Ground-state bootstrap of two planar rotors with dipole-like coupling

The angles φⱼ have period 2π, and nⱼ = −i ∂/∂φⱼ has no cut-off. H = n₁² + n₂² + V, with
  V = 2 cos φ₁ − cos φ₂ − 4.5 cos(φ₁ + φ₂) − 1.5 cos(φ₁ − φ₂).
Bound the ground energy E₀ on both sides.

Bounds, including derived ones, are rounded outwards (lower ones down, upper ones up). Gaps and growth factors come from the printed numbers.

The ground state is invariant under (φ₁, φ₂) → (−φ₁, −φ₂). For an angle θ, write i[H, θ] = 2κm with [θ, m] = i, and V′ = i[m, V]. The stationarity of m sin tθ is the recursion 2κt⟨m cos tθ m⟩ = ⟨V′ sin tθ⟩ − ½κt³⟨cos tθ⟩. For instance, at t = 1:
  θ = φ₁ + φ₂: κ = 2, m = 0.5n₁ + 0.5n₂, V′ = −sin φ₁ + 0.5 sin φ₂ + 4.5 sin(φ₁ + φ₂)
    ⟨m cos θ m⟩ = (9 + ⟨cos φ₁⟩ − 2⟨cos φ₂⟩ − 4⟨cos(φ₁ + φ₂)⟩ + 2⟨cos(2φ₁ + φ₂)⟩ − ⟨cos(φ₁ + 2φ₂)⟩ − 9⟨cos(2φ₁ + 2φ₂)⟩)/16
  θ = φ₁: κ = 1, m = n₁, V′ = −2 sin φ₁ + 4.5 sin(φ₁ + φ₂) + 1.5 sin(φ₁ − φ₂)
    ⟨m cos θ m⟩ = −0.5 − 0.25⟨cos φ₁⟩ + 1.5⟨cos φ₂⟩ + 0.5⟨cos 2φ₁⟩ − 1.125⟨cos(2φ₁ + φ₂)⟩ − 0.375⟨cos(2φ₁ − φ₂)⟩
  θ = φ₁ − φ₂: κ = 2, m = 0.5n₁ − 0.5n₂, V′ = −sin φ₁ − 0.5 sin φ₂ + 1.5 sin(φ₁ − φ₂)
    ⟨m cos θ m⟩ = (3 + ⟨cos φ₁⟩ − 2⟨cos φ₂⟩ − 4⟨cos(φ₁ − φ₂)⟩ + 2⟨cos(2φ₁ − φ₂)⟩ − ⟨cos(φ₁ − 2φ₂)⟩ − 3⟨cos(2φ₁ − 2φ₂)⟩)/16

For a real periodic F, H is the local energy ε = (H exp F)/exp F plus a positive form in the operators ∂ⱼ − ∂ⱼF. Take
  F = −0.8 cos φ₁ − 0.3 cos φ₂ + 0.7 cos(φ₁ + φ₂) + 0.3 cos(φ₁ − φ₂)
  ∂₁F = 0.8 sin φ₁ − 0.7 sin(φ₁ + φ₂) − 0.3 sin(φ₁ − φ₂)
  ∂₂F = 0.3 sin φ₂ − 0.7 sin(φ₁ + φ₂) + 0.3 sin(φ₁ − φ₂)
  ε = −0.945 + 1.5 cos φ₁ − 0.5 cos φ₂ + 0.32 cos 2φ₁ − 3.1 cos(φ₁ + φ₂) − 0.9 cos(φ₁ − φ₂) + 0.045 cos 2φ₂ − 0.56 cos(2φ₁ + φ₂) − 0.24 cos(2φ₁ − φ₂) − 0.21 cos(φ₁ + 2φ₂) − 0.09 cos(φ₁ − 2φ₂) + 0.49 cos(2φ₁ + 2φ₂) + 0.09 cos(2φ₁ − 2φ₂)
A sum of squares proves ε ≥ −4.12, so E₀ ≥ −4.12.

At level L, an operator O combines products of up to L of V's exponentials, and of up to L − 1 with one nⱼ. Every state has ⟨O†O⟩ ≥ 0, and the ground state is stationary and has ⟨O†[H, O]⟩ ≥ 0 too. The least and greatest ⟨H⟩ that they allow bound E₀, by exactly checked semidefinite duals. The gap is from the lower bound to the best trial energy, relative to the zero-point energy, E₀ − min V ≈ 3.21.

L | operators | lower, from ⟨O†O⟩ alone | lower | upper | gap | seconds
1 | 11 | −4.05 | −3.99 | none | 0.062 | 0.05
2 | 43 | −3.7989 | −3.7916 | −2.01 | 5.6×10⁻⁴ | 0.4
3 | 99 | −3.7910 | −3.789804 | −2.45 | 4.0×10⁻⁶ | 8

Trial states give E₀ ≤ −3.67 (a product state) and E₀ ≤ −3.789791 (all |nⱼ| ≤ 15). With constraints left out at level 2:

restriction | lower | distance from the best trial energy grows by
no exponential multiplies an nⱼ | −3.824 | ×19
only multiples of one term's angle | −3.7931 | ×1.8
⟨O†[H, O]⟩ ≥ 0 only at level 1, stationarity kept | −3.7964 | ×3.7
no new operator uses φ₁ | −3.7942 | ×2.4
no new operator uses φ₁ − φ₂ | −3.7959 | ×3.4

The constraints bound other means too. The last two columns are uncertified.

mean of | certified at level 2, with ⟨H⟩ ≤ the trial energy | an optimum of ⟨O†O⟩ ≥ 0 at level 1 | product state
cos(φ₁ − φ₂) | [0.6085, 0.6138] | 0.66 | 0.72
cos(φ₁ + φ₂) | [0.7621, 0.7647] | 0.77 | 0.72
cos φ₁ | [−0.8480, −0.8401] | −0.71 | −0.87
cos φ₂ | [−0.8022, −0.7934] | −0.67 | −0.83
n₁² | [0.8293, 0.8383] | 0.65 | 0.87
n₁n₂ | [0.2135, 0.2207] | 0.16 | 0 within 10⁻⁴
n₂² | [0.616, 0.627] | 0.51 | 0.66

The mean of −cos φ₂ is provably positive, so that term is frustrated. O = 0.8 sin φ₁ − sin φ₂ + 0.3 sin(φ₁ − φ₂) has zero mean, ⟨O[H, O]⟩ ≤ 0.687 and ⟨O²⟩ ≥ 0.326, so E₁ − E₀ ≤ 2.108 (diagonalization gives 1.607). The harmonic approximation min V + ½Σω, with min V ≈ −7 and ω ≈ 2.51, 4.44, gives −3.525, which is provably too high.